Charge transfer with three strictly correlated electrons on 7 sites of a triangular lattice

A finite lattice model has three electrons, at most one per site. Along two unit vectors at 60°, the sites are A (3,0), B (0,1), C (1,1), D (2,1), E (3,1), F (2,2), G (0,3):

       A
  B C D E
       F
    G

The gate-screened pair energy 100(1/r − 1/√(r² + 36)) is rounded to w = 84, 42, 34, 23, 18 at squared distances r² = 1, 3, 4, 7, 9. For 0 ≤ x ≤ 1 the mean occupations are ρ = A 0.4, B x, C 0.3, D 1 − x, E 1 − x, F 0.3, G x. A plan is a mixture of configurations (lists of occupied sites) with these means, and V(x) is the least mean repulsion of any plan.

The pair energies are
   B  C  D  E  F  G
A 23 42 84 84 42 18
B    84 34 18 23 34
C       84 34 42 42
D          84 84 34
E             84 23
F                42

Lower bounds. For a potential u on the sites, let c be the least of repulsion minus summed u over the 35 configurations. Averaging over a plan gives V(x) ≥ c + Σ u_i ρ_i(x), a line of slope u_B + u_G − u_D − u_E. Each u below is optimal at the stated x, and a configuration that attains c is in brackets.
1. At x = 0, u = (116, 0, 66, 158, 158, 116, 5) has c = 160 − 340 = −180 (ACE) and Σuρ = 417 − 311x, so V ≥ 237 − 311x.
2. At x = 1, u = (3, 61, 88, 30, 0, 27, 38) has c = 75 − 102 = −27 (ABG) and Σuρ = 65.7 + 69x, so V ≥ 38.7 + 69x.
3. Lines 1 and 2 cross at x ≈ 0.52, where u = (34, 0, 38, 80, 39, 37, 5) has c = 88 − 71 = 17 (ABF) and Σuρ = 155.1 − 114x, so V ≥ 172.1 − 114x.
4. Lines 1 and 3 cross at x ≈ 0.33, where u = (108, 0, 40, 124, 113, 79, 5) has c = 160 − 261 = −101 (ACE) and Σuρ = 315.9 − 232x, so V ≥ 214.9 − 232x.
5. Lines 2 and 3 cross at x ≈ 0.73, where u = (3, 37, 64, 30, 0, 27, 14) has c = 88 − 67 = 21 (ABF) and Σuρ = 58.5 + 21x, so V ≥ 79.5 + 21x.
6. Lines 1 and 4 cross at x ≈ 0.28, where u = (108, 0, 66, 150, 142, 108, 5) has c = 160 − 316 = −156 (ACE) and Σuρ = 387.4 − 287x, so V ≥ 231.4 − 287x.
7. Lines 3 and 4 cross at x ≈ 0.36, where u = (64, 0, 38, 80, 69, 37, 5) has c = 88 − 101 = −13 (ABF) and Σuρ = 197.1 − 144x, so V ≥ 184.1 − 144x.
8. Lines 3 and 5 cross at x ≈ 0.69, where u = (34, 0, 24, 61, 34, 13, 0) has c = 88 − 47 = 41 (ABF) and Σuρ = 119.7 − 95x, so V ≥ 160.7 − 95x.

Upper bounds. At both ends, and wherever the highest line changes, a plan attains it:
x = 0: 0.4 ADE + 0.3 CDE + 0.3 DEF costs 0.4·252 + 0.3·202 + 0.3·252 = 237.
Lines 1 and 6, x = 5.6/24 = 7/30: 7/30 ADF + 7/30 BDE + 7/30 DEG + 1/6 ACE + 1/15 CDE + 1/15 CEF costs (7/30)·210 + (7/30)·136 + (7/30)·141 + (1/6)·160 + (1/15)·202 + (1/15)·160 = 4933/30.
Lines 6 and 4, x = 16.5/55 = 0.3: 0.3 BDE + 0.3 DEG + 0.2 ACF + 0.1 ACE + 0.1 ADF costs 0.3·136 + 0.3·141 + 0.2·126 + 0.1·160 + 0.1·210 = 145.3.
Lines 4 and 7, x = 30.8/88 = 0.35: 0.35 BDE + 0.3 ACF + 0.25 DEG + 0.05 ADG + 0.05 AEG costs 0.35·136 + 0.3·126 + 0.25·141 + 0.05·136 + 0.05·125 = 133.7.
Lines 7 and 3, x = 12/30 = 0.4: 0.3 BDE + 0.2 ACF + 0.2 DEG + 0.1 ABF + 0.1 ADG + 0.1 CEG costs 0.3·136 + 0.2·126 + 0.2·141 + 0.1·88 + 0.1·136 + 0.1·99 = 126.5.
Lines 3 and 8, x = 11.4/19 = 0.6: 0.3 ABF + 0.3 CEG + 0.2 BDG + 0.1 ADG + 0.1 BDE costs 0.3·88 + 0.3·99 + 0.2·102 + 0.1·136 + 0.1·136 = 103.7.
Lines 8 and 5, x = 81.2/116 = 0.7: 0.3 ABF + 0.3 BDG + 0.3 CEG + 0.1 ABG costs 0.3·88 + 0.3·102 + 0.3·99 + 0.1·75 = 94.2.
Lines 5 and 2, x = 40.8/48 = 0.85: 0.4 ABG + 0.15 BCF + 0.15 BDG + 0.15 BFG + 0.15 CEG costs 0.4·75 + 0.15·149 + 0.15·102 + 0.15·99 + 0.15·99 = 97.35.
x = 1: 0.4 ABG + 0.3 BCG + 0.3 BFG costs 0.4·75 + 0.3·160 + 0.3·99 = 107.7.
Mixing neighbouring plans attains it in between, so V is exact throughout. Its greatest sag below its end-to-end chord is 58.78, and relative to that the largest gap was 64% with 2 lines, 9.9% with 3 or 4 and 2.8% with 5 to 7.

At a kink two potentials are optimal, so their difference stops a combination of counts n from fluctuating:
x | slope | in every optimal plan
7/30 | −311 → −287 | n(BCG) − n(E) = 0
0.3 | −287 → −232 | 29n(EF) + 26n(CD) = 55
0.35 | −232 → −144 | 22n(BG) + 21n(C) + n(F) = 22, and also n(BCG) = 1
0.4 | −144 → −114 | n(AE) = 1
0.6 | −114 → −95 | 5n(AB) − 9n(C) − 14n(D) − 19n(F) = −9, and also n(CDF) = 1
0.7 | −95 → 21 | 71n(C) + 68n(B) + 45n(FG) − 3n(E) = 113, and also n(BC) = 1
0.85 | 21 → 69 | n(BCG) = 2
For any bias b between −95 and 21, V(x) − bx is least at x = 0.7.